Three-index conditions on a few orbitals: cis-diazene (HNNH) with its H1–N1–N2–H2 dihedral at 90°, (8e, 8o)

The model geometry is planar C2v, with these bond lengths in Å: N1–N2 1.23; N1–H1, N2–H2 1.04. Angle: H1–N1–N2 113°. Dihedral: H1–N1–N2–H2 0°. From there the two halves turn rigidly about N1–N2, until the dihedral H1–N1–N2–H2 is 90°. H is the Coulomb Hamiltonian of 8 electrons in the 8 natural orbitals of a ¹A CASSCF/cc-pVDZ solution, with 4 inner orbitals (2 a, 2 b) kept full. This finite model is defined by its integrals in double precision, and its lower bounds say nothing about the continuum.

Orbitals (C2 labels; main atomic weights):
1 (a): σ(N1–N2); N 2p 77%, N 2s 17%
2 (a): σ(N–H, N–N); N 2p 70%, H 1s 29%
3 (b): σ(N–H); N 2p 57%, H 1s 39%
4 (b): π(N1–N2); N 2p 92%
5 (a): π*(N1–N2); N 2p 89%
6 (b): σ*(N–H, N–N); H 1s 48%, N 2p 28%
7 (a): σ*(N–H); H 1s 52%, N 2p 30%
8 (b): σ*(N1–N2); N 2p 72%, N 2s 18%

The determinant Φ with occupations |22220000⟩ lies at −109.8796 hartree. E is H's lowest singlet eigenvalue, in millihartree (mEh) from there, and −E will be called the correlation energy. On which orbitals must T1 and T2′ be imposed to mend the DQG lower bound?

Energy bounds are rounded outwards (lower ones down, upper ones up). The gaps and percentages that follow come from the printed numbers.

⟨H⟩ is linear in the one- and two-electron density matrices (the moments), so its minimum under conditions that every state obeys is a lower bound, here certified in interval arithmetic. The minimizing moments are called the optimum. With annihilators a, occupations n = a†a and their total N, ⟨B†B⟩ ≥ 0 for any linear combination B of monomials aa (D), a†a† (Q) or a†a (G). For aaa (T1) or a†aa (T2), the three-electron terms cancel in ⟨B†B + BB†⟩ ≥ 0. T2′ is ⟨B†B + CC†⟩ ≥ 0, where C is of type a†aa and B adds single annihilators to it. The moments are spin-invariant, and obey the sum rules ⟨X(N − 8)⟩ = ⟨XS_z⟩ = 0 for X = 1 or a†a.

Full CI (900 ¹A functions) gives a state Ψ with the leading weights |22220000⟩ 0.894, |22202000⟩ 0.060, |21120110⟩ 0.0053, |21211001⟩ 0.0048, |12211100⟩ 0.0032, |22111010⟩ 0.0031 and occupations 1.980, 1.972, 1.972, 1.856, 0.146, 0.028, 0.023, 0.022. Ψ proves E ≤ −147.815 and is numerically exact, so a lower bound's gap to that is its own slack. DQG gives E ≥ −162.07 in 0.3 s, a gap of 14.255 mEh, or 9.6% of the correlation energy.

Restricted to k orbitals, T1 and T2′ are matrices with one row for each operator, or k(2k² − k + 1) spin-adapted rows. The DQG optimum, with (uncertified) occupations 1.976, 1.970, 1.966, 1.835, 0.168, 0.031, 0.028, 0.026, violates them by over 10⁻⁵ on 1 of the 28 pairs, 16 of the 56 triples and 55 of the 70 quadruples of orbitals. An eigenvalue is the least value of a condition's mean square over B with coefficients of norm 1. Each line below adds the conditions on one of the most violated sets to DQG, or on all sets of a size at once, as separate matrices.
orbitals | rows | lowest eigenvalue | E ≥ | DQG gap closed
{4,8} | 14 | −0.00094 | −162.07 | 0%
{3,4,8} | 48 | −0.0017 | −162.06 | 0.1%
{4,6,8} | 48 | −0.0016 | −162.06 | 0.1%
{2,3,8} | 48 | −0.0016 | −162.04 | 0.2%
{3,4,5,7} | 116 | −0.0052 | −161.58 | 3.4%
{2,4,5,8} | 116 | −0.0041 | −161.95 | 0.8%
{1,2,4,8} | 116 | −0.0033 | −161.96 | 0.8%
{1,2,3,8} | 116 | −0.0027 | −161.93 | 1.0%
all pairs | 392 | – | −162.07 | 0%
all triples | 2688 | – | −161.96 | 0.8%
all quadruples | 8120 | – | −160.65 | 10%

Now grow the best of those quadruples, 3 [σ(N–H)], 4 [π(N1–N2)], 5 [π*(N1–N2)] and 7 [σ*(N–H)], by adding each time the orbital that exposes the lowest eigenvalue. The DQG optimum violates T1 on the set. Take B₁ = a₄↑a₃↓a₃↑ and B₂ = a₅↓a₅↑a₄↑ (braces are anticommutators).
rounded mean of | Ψ | DQG
{B₁†, B₁} = n₃↑n₃↓n₄↑ + (1−n₃↑)(1−n₃↓)(1−n₄↑) = 1 − n₃↑ − n₃↓ − n₄↑ + n₃↑n₃↓ + n₃↑n₄↑ + n₃↓n₄↑ | 0.9099 | 0.9034
{B₂†, B₂} = n₄↑n₅↑n₅↓ + (1−n₄↑)(1−n₅↑)(1−n₅↓) | 0.0020 | 0.0011
{B₁†, B₂} = [n₄↑ + (1−n₄↑)]a†₃↑a†₃↓a₅↓a₅↑ = a†₃↑a†₃↓a₅↓a₅↑ | −0.0241 | −0.0451
In the last column the cross term's size exceeds the Cauchy–Schwarz limit √(0.9034×0.0011) = 0.0315. For B = B₁ + 14B₂, ⟨B†B + BB†⟩ = 0.9034 + 196×0.0011 − 28×0.0451 = −0.1438, against 0.6271 in Ψ.
The DQG optimum violates T2′ on the set. Take B₁ = a†₄↓a₅↑a₃↑, B₂ = a†₄↓a₇↑a₄↑, B₃ = a†₄↓a₅↑a₄↑ and B₄ = a†₃↓a₅↑a₄↑.
rounded mean of | Ψ | DQG
{B₁†, B₁} = n₃↑(1−n₄↓)n₅↑ + (1−n₃↑)n₄↓(1−n₅↑) = n₄↓ − n₃↑n₄↓ + n₃↑n₅↑ − n₄↓n₅↑ | 0.07320 | 0.08247
{B₂†, B₂} = n₄↑(1−n₄↓)n₇↑ + (1−n₄↑)n₄↓(1−n₇↑) | 0.00885 | 0.00566
{B₃†, B₃} = n₄↑(1−n₄↓)n₅↑ + (1−n₄↑)n₄↓(1−n₅↑) | 0.00424 | 0.00394
{B₄†, B₄} = (1−n₃↓)n₄↑n₅↑ + n₃↓(1−n₄↑)(1−n₅↑) | 0.00315 | 0.00326
{B₁†, B₂} = [(1−n₄↓) + n₄↓]a†₃↑a†₅↑a₇↑a₄↑ = a†₃↑a†₅↑a₇↑a₄↑ | 0.01173 | 0.01315
{B₁†, B₃} = [(1−n₄↓)n₅↑ − n₄↓(1−n₅↑)]a†₃↑a₄↑ = −(n₄↓ − n₅↑)a†₃↑a₄↑ | −0.00422 | −0.00150
{B₁†, B₄} = −[n₅↑ + (1−n₅↑)]a†₃↑a†₃↓a₄↓a₄↑ = −a†₃↑a†₃↓a₄↓a₄↑ | −0.00687 | −0.01221
{B₂†, B₃} = [n₄↑(1−n₄↓) − (1−n₄↑)n₄↓]a†₇↑a₅↑ = (n₄↑ − n₄↓)a†₇↑a₅↑ | 0.00051 | 0.00165
{B₂†, B₄} = −[n₄↑ + (1−n₄↑)]a†₃↓a†₇↑a₅↑a₄↓ = −a†₃↓a†₇↑a₅↑a₄↓ | −0.00126 | −0.00091
{B₃†, B₄} = −[n₄↑n₅↑ − (1−n₄↑)(1−n₅↑)]a†₃↓a₄↓ = (1 − n₄↑ − n₅↑)a†₃↓a₄↓ | −0.00061 | −0.00161
For B = B₁ − 2B₂ + 3B₃ + 4B₄, the last column gives ⟨B†B + BB†⟩ = 0.08247 + 4×0.00566 + 9×0.00394 + 16×0.00326 − 4×0.01315 − 6×0.00150 − 8×0.01221 − 12×0.00165 + 16×0.00091 − 24×0.00161 = −0.01043, against 0.06936 in Ψ. With 116 rows on {3,4,5,7} (0.5 s), E ≥ −161.58: 3.4% of the DQG gap is closed.

Adding orbital 1, 2, 6 or 8 would expose an eigenvalue of −0.0020, −0.0028, −0.0028 or −0.0029, so 8 [σ*(N1–N2)] is next. The previous optimum violates T1 on the enlarged set. Take B₁ = a₈↓a₅↑a₄↑ and B₂ = a₈↑a₅↑a₄↓.
rounded mean of | Ψ | optimum
{B₁†, B₁} = n₄↑n₅↑n₈↓ + (1−n₄↑)(1−n₅↑)(1−n₈↓) = 1 − n₄↑ − n₅↑ − n₈↓ + n₄↑n₅↑ + n₄↑n₈↓ + n₅↑n₈↓ | 0.0033 | 0.0018
{B₂†, B₂} = n₄↓n₅↑n₈↑ + (1−n₄↓)(1−n₅↑)(1−n₈↑) | 0.0054 | 0.0012
{B₁†, B₂} = [n₅↑ + (1−n₅↑)]a†₄↑a†₈↓a₈↑a₄↓ = a†₄↑a†₈↓a₈↑a₄↓ | 0.0013 | 0.0025
In the last column the cross term's size exceeds the Cauchy–Schwarz limit √(0.0018×0.0012) = 0.0015. For B = B₁ − B₂, ⟨B†B + BB†⟩ = 0.0018 + 0.0012 − 2×0.0025 = −0.0020, against 0.0061 in Ψ. With 230 rows on {3,4,5,7,8} (0.3 s), E ≥ −161.32: 5.3% of the DQG gap is closed.

Adding orbital 1, 2 or 6 would expose an eigenvalue of −0.0025, −0.0050 or −0.0032, so 2 [σ(N–H, N–N)] is next. The previous optimum violates T1 on the enlarged set. Take B₁ = a₈↑a₅↑a₃↑, B₂ = a₇↑a₅↑a₂↑ and B₃ = a₈↑a₅↑a₄↑.
rounded mean of | Ψ | optimum
{B₁†, B₁} = n₃↑n₅↑n₈↑ + (1−n₃↑)(1−n₅↑)(1−n₈↑) = 1 − n₃↑ − n₅↑ − n₈↑ + n₃↑n₅↑ + n₃↑n₈↑ + n₅↑n₈↑ | 0.01239 | 0.01036
{B₂†, B₂} = n₂↑n₅↑n₇↑ + (1−n₂↑)(1−n₅↑)(1−n₇↑) | 0.00730 | 0.00557
{B₃†, B₃} = n₄↑n₅↑n₈↑ + (1−n₄↑)(1−n₅↑)(1−n₈↑) | 0.00233 | 0.00164
{B₁†, B₂} = [n₅↑ + (1−n₅↑)]a†₃↑a†₈↑a₇↑a₂↑ = a†₃↑a†₈↑a₇↑a₂↑ | 0.00435 | 0.00487
{B₁†, B₃} = [n₅↑n₈↑ − (1−n₅↑)(1−n₈↑)]a†₃↑a₄↑ = −(1 − n₅↑ − n₈↑)a†₃↑a₄↑ | −0.00265 | −0.00266
{B₂†, B₃} = [n₅↑ + (1−n₅↑)]a†₂↑a†₇↑a₈↑a₄↑ = a†₂↑a†₇↑a₈↑a₄↑ | 0.00054 | 0.00107
For B = B₁ − B₂ + 2B₃, the last column gives ⟨B†B + BB†⟩ = 0.01036 + 0.00557 + 4×0.00164 − 2×0.00487 − 4×0.00266 − 4×0.00107 = −0.00217, against 0.00755 in Ψ.
The previous optimum violates T2′ on the enlarged set. Take B₁ = a†₂↓a₈↑a₃↑ and B₂ = a†₃↓a₈↑a₂↑.
rounded mean of | Ψ | optimum
{B₁†, B₁} = (1−n₂↓)n₃↑n₈↑ + n₂↓(1−n₃↑)(1−n₈↑) = n₂↓ − n₂↓n₃↑ − n₂↓n₈↑ + n₃↑n₈↑ | 0.0117 | 0.0115
{B₂†, B₂} = n₂↑(1−n₃↓)n₈↑ + (1−n₂↑)n₃↓(1−n₈↑) | 0.0048 | 0.0010
{B₁†, B₂} = −[n₈↑ + (1−n₈↑)]a†₃↑a†₃↓a₂↓a₂↑ = −a†₃↑a†₃↓a₂↓a₂↑ | −0.0044 | −0.0052
In the last column the cross term's size exceeds the Cauchy–Schwarz limit √(0.0115×0.0010) = 0.0034. For B = B₁ + 2B₂, ⟨B†B + BB†⟩ = 0.0115 + 4×0.0010 − 4×0.0052 = −0.0053, against 0.0133 in Ψ. With 402 rows on {2,3,4,5,7,8} (0.6 s), E ≥ −160.46: 11% of the DQG gap is closed.

Adding orbital 1 or 6 would expose an eigenvalue of −0.0055 or −0.0052, so 1 [σ(N1–N2)] is next. The previous optimum violates T1 on the enlarged set. Take B₁ = a₈↑a₂↓a₂↑, B₂ = a₈↑a₂↓a₁↑ and B₃ = a₈↑a₂↑a₁↓.
rounded mean of | Ψ | optimum
{B₁†, B₁} = n₂↑n₂↓n₈↑ + (1−n₂↑)(1−n₂↓)(1−n₈↑) = 1 − n₂↑ − n₂↓ − n₈↑ + n₂↑n₂↓ + n₂↑n₈↑ + n₂↓n₈↑ | 0.00689 | 0.00642
{B₂†, B₂} = n₁↑n₂↓n₈↑ + (1−n₁↑)(1−n₂↓)(1−n₈↑) | 0.00521 | 0.00481
{B₃†, B₃} = n₁↓n₂↑n₈↑ + (1−n₁↓)(1−n₂↑)(1−n₈↑) | 0.00367 | 0.00312
{B₁†, B₂} = [n₂↓n₈↑ − (1−n₂↓)(1−n₈↑)]a†₂↑a₁↑ = −(1 − n₂↓ − n₈↑)a†₂↑a₁↑ | −0.00461 | −0.00544
{B₁†, B₃} = −[n₂↑n₈↑ − (1−n₂↑)(1−n₈↑)]a†₂↓a₁↓ = (1 − n₂↑ − n₈↑)a†₂↓a₁↓ | 0.00218 | 0.00250
{B₂†, B₃} = [n₈↑ + (1−n₈↑)]a†₁↑a†₂↓a₂↑a₁↓ = a†₁↑a†₂↓a₂↑a₁↓ | −0.00117 | −0.00045
For B = 2B₁ + 2B₂ − B₃, the last column gives ⟨B†B + BB†⟩ = 4×0.00642 + 4×0.00481 + 0.00312 − 8×0.00544 − 4×0.00250 + 4×0.00045 = −0.00368, against 0.01115 in Ψ.
The previous optimum violates T2′ on the enlarged set. Take B₁ = a†₄↓a₈↑a₄↑, B₂ = a†₁↓a₈↑a₂↑ and B₃ = a†₁↓a₈↑a₁↑.
rounded mean of | Ψ | optimum
{B₁†, B₁} = n₄↑(1−n₄↓)n₈↑ + (1−n₄↑)n₄↓(1−n₈↑) = n₄↓ − n₄↑n₄↓ + n₄↑n₈↑ − n₄↓n₈↑ | 0.00978 | 0.01053
{B₂†, B₂} = (1−n₁↓)n₂↑n₈↑ + n₁↓(1−n₂↑)(1−n₈↑) | 0.00956 | 0.00827
{B₃†, B₃} = n₁↑(1−n₁↓)n₈↑ + (1−n₁↑)n₁↓(1−n₈↑) | 0.00515 | 0.00476
{B₁†, B₂} = [n₈↑ + (1−n₈↑)]a†₁↓a†₄↑a₄↓a₂↑ = a†₁↓a†₄↑a₄↓a₂↑ | −0.00017 | 0.00056
{B₁†, B₃} = [n₈↑ + (1−n₈↑)]a†₁↓a†₄↑a₄↓a₁↑ = a†₁↓a†₄↑a₄↓a₁↑ | −0.00254 | −0.00397
{B₂†, B₃} = [(1−n₁↓)n₈↑ − n₁↓(1−n₈↑)]a†₂↑a₁↑ = −(n₁↓ − n₈↑)a†₂↑a₁↑ | −0.00499 | −0.00599
For B = B₁ + 2B₂ + 3B₃, the last column gives ⟨B†B + BB†⟩ = 0.01053 + 4×0.00827 + 9×0.00476 + 4×0.00056 − 6×0.00397 − 12×0.00599 = −0.00701, against 0.01857 in Ψ. With 644 rows on {1,2,3,4,5,7,8} (1.5 s), E ≥ −157.53: 32% of the DQG gap is closed.

Orbital 6 [σ*(N–H, N–N)] comes last. With 968 rows on {1,2,3,4,5,6,7,8} (4.2 s), E ≥ −148.305: 97% of the DQG gap is closed, and 0.490 mEh (0.33% of the correlation energy) is left.

Leaving one orbital out loses part of the full gain, from DQG to T1 and T2′ on all orbitals:
orbital | occupation in Ψ | E ≥ | share of the full gain lost
1 [σ(N1–N2)] | 1.980 | −156.73 | 61%
2 [σ(N–H, N–N)] | 1.972 | −157.32 | 65%
3 [σ(N–H)] | 1.972 | −156.43 | 59%
4 [π(N1–N2)] | 1.856 | −155.82 | 55%
5 [π*(N1–N2)] | 0.146 | −156.22 | 58%
6 [σ*(N–H, N–N)] | 0.028 | −157.53 | 67%
7 [σ*(N–H)] | 0.023 | −155.46 | 52%
8 [σ*(N1–N2)] | 0.022 | −156.60 | 60%